Two-electron density-matrix bounds for HBF with B–H at 1.5 Å, (7e, 7o)

The model geometry is Cs, with these bond lengths in Å: B–F 1.30; B–H 1.22. Angle: H–B–F 121°. From there B–H is set to 1.5 Å, the pieces moving rigidly. H is the Coulomb Hamiltonian of 7 electrons in the 7 natural orbitals of a ²A′ CASSCF/cc-pVDZ solution, with 4 inner orbitals (4 a′) kept full. This finite model is defined by its integrals in double precision, and its lower bounds say nothing about the continuum.

Orbitals (Cs labels; main atomic weights; outer means beyond the valence shells):
1 (a′): σ(B–F); F 2p 74%, B 2s 12%
2 (a″): F 2pπ
3 (a′): σ(B–H); H 1s 46%, B 2s 26%
4 (a′): on B; B 2p 55%, B 2s 32%
5 (a′): σ*(B–H); H 1s 42%, B 2p 37%
6 (a″): partly outer F p
7 (a′): σ*(B–F); B 2p 40%, F 2p 9%, non-valence 33%

The determinant Φ with occupations |2221000⟩ and unpaired spins up lies at −124.6553 hartree. E is H's lowest doublet eigenvalue, in millihartree (mEh) from there, and −E will be called the correlation energy. How closely does each positivity condition bound E, and what does it forbid?

Energy bounds are rounded outwards (lower ones down, upper ones up). The gaps and percentages that follow come from the printed numbers, and are rounded down where marked ≥.

⟨H⟩ is linear in the one- and two-electron density matrices (the moments), so its minimum under conditions that every state obeys is a lower bound, here certified in interval arithmetic. The minimizing moments are called the optimum. With annihilators a, occupations n = a†a and their total N, ⟨B†B⟩ ≥ 0 for any linear combination B of monomials aa (D), a†a† (Q) or a†a (G). For aaa (T1) or a†aa (T2), the three-electron terms cancel in ⟨B†B + BB†⟩ ≥ 0. With S_z = S = 1/2, the sum rules are ⟨X(N↑ − 4)⟩ = ⟨X(N↓ − 3)⟩ = ⟨XS₊⟩ = 0 for X = 1 or a†a. They fix 6 ↑↑, 12 ↑↓ and 3 ↓↓ electron pairs, and 3, 12 and 6 hole pairs. The 923 distinct moments fill blocks of these sizes.
operators | A′ | A″
D, Q, ΔS_z = 0 | 29 | 20
D, Q, ΔS_z = ±1 | 11 | 10
G, ΔS_z = 0 | 58 | 40
G, ΔS_z = ±1 | 29 | 20
T1, ΔS_z = ±1/2 | 75 | 72
T1, ΔS_z = ±3/2 | 15 | 20
T2, ΔS_z = ±1/2 | 260 | 230
T2, ΔS_z = ±3/2 | 75 | 72

H couples Φ by V = 121 mEh to a function with occupations |2201200⟩ that lies Δ = 1200 above it, so those two alone reach about Δ/2 − √(V² + Δ²/4) = −12. Full CI (404 ²A′ functions) gives a state Ψ with the leading weights |2221000⟩ 0.960, |2201200⟩ 0.011, |1121011⟩ 0.0065, |2021020⟩ 0.0052, |2211100⟩ 0.0038, |0221002⟩ 0.0033 and occupations 1.983, 1.980, 1.963, 1.001, 0.036, 0.020, 0.017. Ψ proves E ≤ −76.7166 and is numerically exact, so a lower bound's gap to that is its own slack. Among cheaper upper bounds, CISD (89 functions) gives −74.3, CISDT (239 functions) gives −75.04 and CISDTQ (361 functions) gives −76.695, with excitations counted by orbital occupations.

In the ladder, Pauli caps each spin orbital at one electron. An eigenvalue is the least value of a condition's mean square over B with coefficients of norm 1, and the last column has those below −10⁻⁵ of the next two conditions, at each optimum.
conditions | E ≥ | gap | gap over −E | seconds | eigenvalues
D | −4275 | 4198.2834 | 5472% | 0.7 | Q −2.5, G −8.9
D+Pauli | −3414 | 3337.2834 | 4350% | 0.6 | Q −1.0, G −4.7
DQ | −237.4 | 160.6834 | 209% | 0.7 | G −0.37, T1 −0.098
DG | −82.02 | 5.3034 | 6.9% | 1.1 | Q −0.012, T1 −0.012
DQG | −79.85 | 3.1334 | 4.1% | 1.2 | T1 −0.0028, T2 −0.0047
DQG+T1 | −77.723 | 1.0064 | 1.3% | 2.0 | T2 −0.00050
DQG+T2 | −76.8557 | 0.1391 | 0.18% | 13 | –
DQG+T1+T2 | −76.8557 | 0.1391 | 0.18% | 15 | –

D alone lets orbital 3 [σ(B–H)] hold 3.47 electrons, and Pauli closes 21% of the D gap.

The D+Pauli optimum violates Q, for example on orbital 3 [σ(B–H)]. For B = a†₃↑a†₃↓, B†B = (1−n₃↑)(1−n₃↓) = 1 − n₃↑ − n₃↓ + n₃↑n₃↓ has the mean 0.015 in Ψ, but −0.797 in that optimum. In all, Q closes 95% of the D+Pauli gap. Imposing this inequality alone gives E ≥ −3147, or 8.4% of the gain from Q.

The DQ optimum violates G, for example on orbitals 1 [σ(B–F)], 2 [F 2pπ], 6 [partly outer F p] and 7 [σ*(B–F)]. Take B₁ = a†₆↑a₂↑, B₂ = a†₂↓a₆↓ and B₃ = a†₁↑a₇↑.
rounded mean of | Ψ | DQ
B₁†B₁ = n₂↑(1−n₆↑) = n₂↑ − n₂↑n₆↑ | 0.990 | 0.964
B₂†B₂ = (1−n₂↓)n₆↓ = n₆↓ − n₂↓n₆↓ | 0.009 | 0.034
B₃†B₃ = (1−n₁↑)n₇↑ = n₇↑ − n₁↑n₇↑ | 0.007 | 0.032
B₁†B₂ = a†₂↑a₆↑a†₂↓a₆↓ = a†₂↑a†₂↓a₆↓a₆↑ | −0.073 | −0.199
B₁†B₃ = a†₂↑a₆↑a†₁↑a₇↑ = −a†₁↑a†₂↑a₇↑a₆↑ | −0.033 | −0.167
B₂†B₃ = a†₆↓a₂↓a†₁↑a₇↑ = −a†₁↑a†₆↓a₇↑a₂↓ | 0.005 | 0.000
For B = B₁ + 2B₂ + 2B₃, the last column gives ⟨B†B⟩ = 0.964 + 4×0.034 + 4×0.032 − 4×0.199 − 4×0.167 + 8×0.000 = −0.236, against 0.670 in Ψ. In all, G closes 98% of the DQ gap. Imposing this 3×3 block alone gives E ≥ −230.9, or 4.1% of the gain from G. All of G on these 4 orbitals gives E ≥ −180.3, or 36% of that gain.

The DG optimum violates Q, for example on orbitals 2 [F 2pπ] and 6 [partly outer F p]. Take B₁ = a†₆↑a†₆↓ and B₂ = a†₂↑a†₂↓.
rounded mean of | Ψ | DG
B₁†B₁ = (1−n₆↑)(1−n₆↓) = 1 − n₆↑ − n₆↓ + n₆↑n₆↓ | 0.9861 | 0.9870
B₂†B₂ = (1−n₂↑)(1−n₂↓) = 1 − n₂↑ − n₂↓ + n₂↑n₂↓ | 0.0056 | 0.0040
B₁†B₂ = a₆↓a₆↑a†₂↑a†₂↓ = a†₂↑a†₂↓a₆↓a₆↑ | −0.0731 | −0.0806
In the last column the cross term's size exceeds the Cauchy–Schwarz limit √(0.9870×0.0040) = 0.0628. For B = B₁ + 9B₂, ⟨B†B⟩ = 0.9870 + 81×0.0040 − 18×0.0806 = −0.1398, against 0.1239 in Ψ. In all, Q closes 41% of the DG gap. Imposing this 2×2 block alone gives E ≥ −81.65, or 17% of the gain from Q. All of Q on these 2 orbitals gives E ≥ −81.64, or 18% of that gain.

The DQG optimum violates T1, for example on orbitals 1 [σ(B–F)], 2 [F 2pπ] and 6 [partly outer F p]. For B = a₆↓a₂↓a₁↓ (braces are anticommutators), {B†, B} = n₁↓n₂↓n₆↓ + (1−n₁↓)(1−n₂↓)(1−n₆↓) = 1 − n₁↓ − n₂↓ − n₆↓ + n₁↓n₂↓ + n₁↓n₆↓ + n₂↓n₆↓ has the rounded mean 0.0000 in Ψ, but −0.0009 in that optimum. In all, T1 closes 68% of the DQG gap. Imposing this inequality alone gives E ≥ −79.82, or 1.4% of the gain from T1. All of T1 on these 3 orbitals gives E ≥ −79.65, or 9.4% of that gain.

The DQG optimum violates T2, for example on orbitals 2 [F 2pπ], 5 [σ*(B–H)] and 6 [partly outer F p]. For B = a†₅↑a₆↓a₂↓, {B†, B} = n₂↓(1−n₅↑)n₆↓ + (1−n₂↓)n₅↑(1−n₆↓) = n₅↑ − n₂↓n₅↑ + n₂↓n₆↓ − n₅↑n₆↓ has the mean 0.0003 in Ψ, but −0.0013 in that optimum. In all, T2 closes 96% of the DQG gap. Imposing this inequality alone gives E ≥ −79.83, or 0.7% of the gain from T2. All of T2 on these 3 orbitals gives E ≥ −79.81, or 1.3% of that gain.

The DQG+T1 optimum violates T2, for example on orbitals 1 [σ(B–F)], 2 [F 2pπ], 3 [σ(B–H)], 4 [on B] and 6 [partly outer F p]. Take B₁ = a†₄↑a₆↓a₄↓, B₂ = a†₁↑a₃↓a₂↓, B₃ = a†₁↑a₂↓a₁↓ and B₄ = a†₆↑a₆↓a₂↓, with {B₁†, B₂} = {B₁†, B₃} = 0.
rounded mean of | Ψ | DQG+T1
{B₁†, B₁} = (1−n₄↑)n₄↓n₆↓ + n₄↑(1−n₄↓)(1−n₆↓) = n₄↑ − n₄↑n₄↓ − n₄↑n₆↓ + n₄↓n₆↓ | 0.981494 | 0.981232
{B₂†, B₂} = (1−n₁↑)n₂↓n₃↓ + n₁↑(1−n₂↓)(1−n₃↓) | 0.005538 | 0.005809
{B₃†, B₃} = (1−n₁↑)n₁↓n₂↓ + n₁↑(1−n₁↓)(1−n₂↓) | 0.002894 | 0.002797
{B₄†, B₄} = n₂↓(1−n₆↑)n₆↓ + (1−n₂↓)n₆↑(1−n₆↓) | 0.000419 | 0.000454
{B₁†, B₄} = −[n₆↓ + (1−n₆↓)]a†₄↓a†₆↑a₄↑a₂↓ = −a†₄↓a†₆↑a₄↑a₂↓ | −0.005553 | −0.006822
{B₂†, B₃} = −[(1−n₁↑)n₂↓ − n₁↑(1−n₂↓)]a†₃↓a₁↓ = (n₁↑ − n₂↓)a†₃↓a₁↓ | 0.000354 | 0.000320
{B₂†, B₄} = [n₂↓ + (1−n₂↓)]a†₃↓a†₆↑a₆↓a₁↑ = a†₃↓a†₆↑a₆↓a₁↑ | 0.000188 | 0.000266
{B₃†, B₄} = −[n₂↓ + (1−n₂↓)]a†₁↓a†₆↑a₆↓a₁↑ = −a†₁↓a†₆↑a₆↓a₁↑ | −0.000926 | −0.001075
For B = B₁ − 6B₂ + 37B₃ + 95B₄, the last column gives ⟨B†B + BB†⟩ = 0.981232 + 36×0.005809 + 1369×0.002797 + 9025×0.000454 − 190×0.006822 − 444×0.000320 − 1140×0.000266 − 7030×0.001075 = −0.181951, against 0.987877 in Ψ. In all, T2 closes 86% of the DQG+T1 gap. Imposing this 4×4 block alone gains next to nothing. All of T2 on these 5 orbitals gives E ≥ −77.711, or 1.4% of the gain from T2.

The optima's moments, here and above, are uncertified. In this selection, n with no arrow counts both spins, and S is an orbital's spin.
rounded mean of | Ψ | DQG+T1+T2 | DQG+T1 | DQG | DQ
n₁ | 1.983 | 1.983 | 1.982 | 1.982 | 1.933
n₂ | 1.980 | 1.980 | 1.980 | 1.979 | 1.930
n₃ | 1.963 | 1.963 | 1.962 | 1.961 | 1.938
n₄ | 1.001 | 1.001 | 1.001 | 1.001 | 1.007
n₅ | 0.036 | 0.037 | 0.037 | 0.039 | 0.057
n₆ | 0.020 | 0.020 | 0.020 | 0.021 | 0.070
n₇ | 0.017 | 0.017 | 0.018 | 0.018 | 0.066
a†₅↑a†₅↓a₃↓a₃↑ | −0.105 | −0.105 | −0.104 | −0.104 | −0.151
a†₆↑a†₆↓a₂↓a₂↑ | −0.073 | −0.073 | −0.074 | −0.075 | −0.199
a†₇↑a†₇↓a₁↓a₁↑ | −0.058 | −0.058 | −0.059 | −0.060 | −0.159
S₂·S₆ | −0.006 | −0.005 | −0.006 | −0.005 | −0.001
S₁·S₇ | −0.005 | −0.004 | −0.005 | −0.004 | 0.000

So −76.8557 ≤ E ≤ −76.7166. CISD provably holds at least 74.3/79.85 ≥ 93.0% of the correlation energy by DQG, and 74.3/76.8557 ≥ 96.6% by DQG+T1+T2.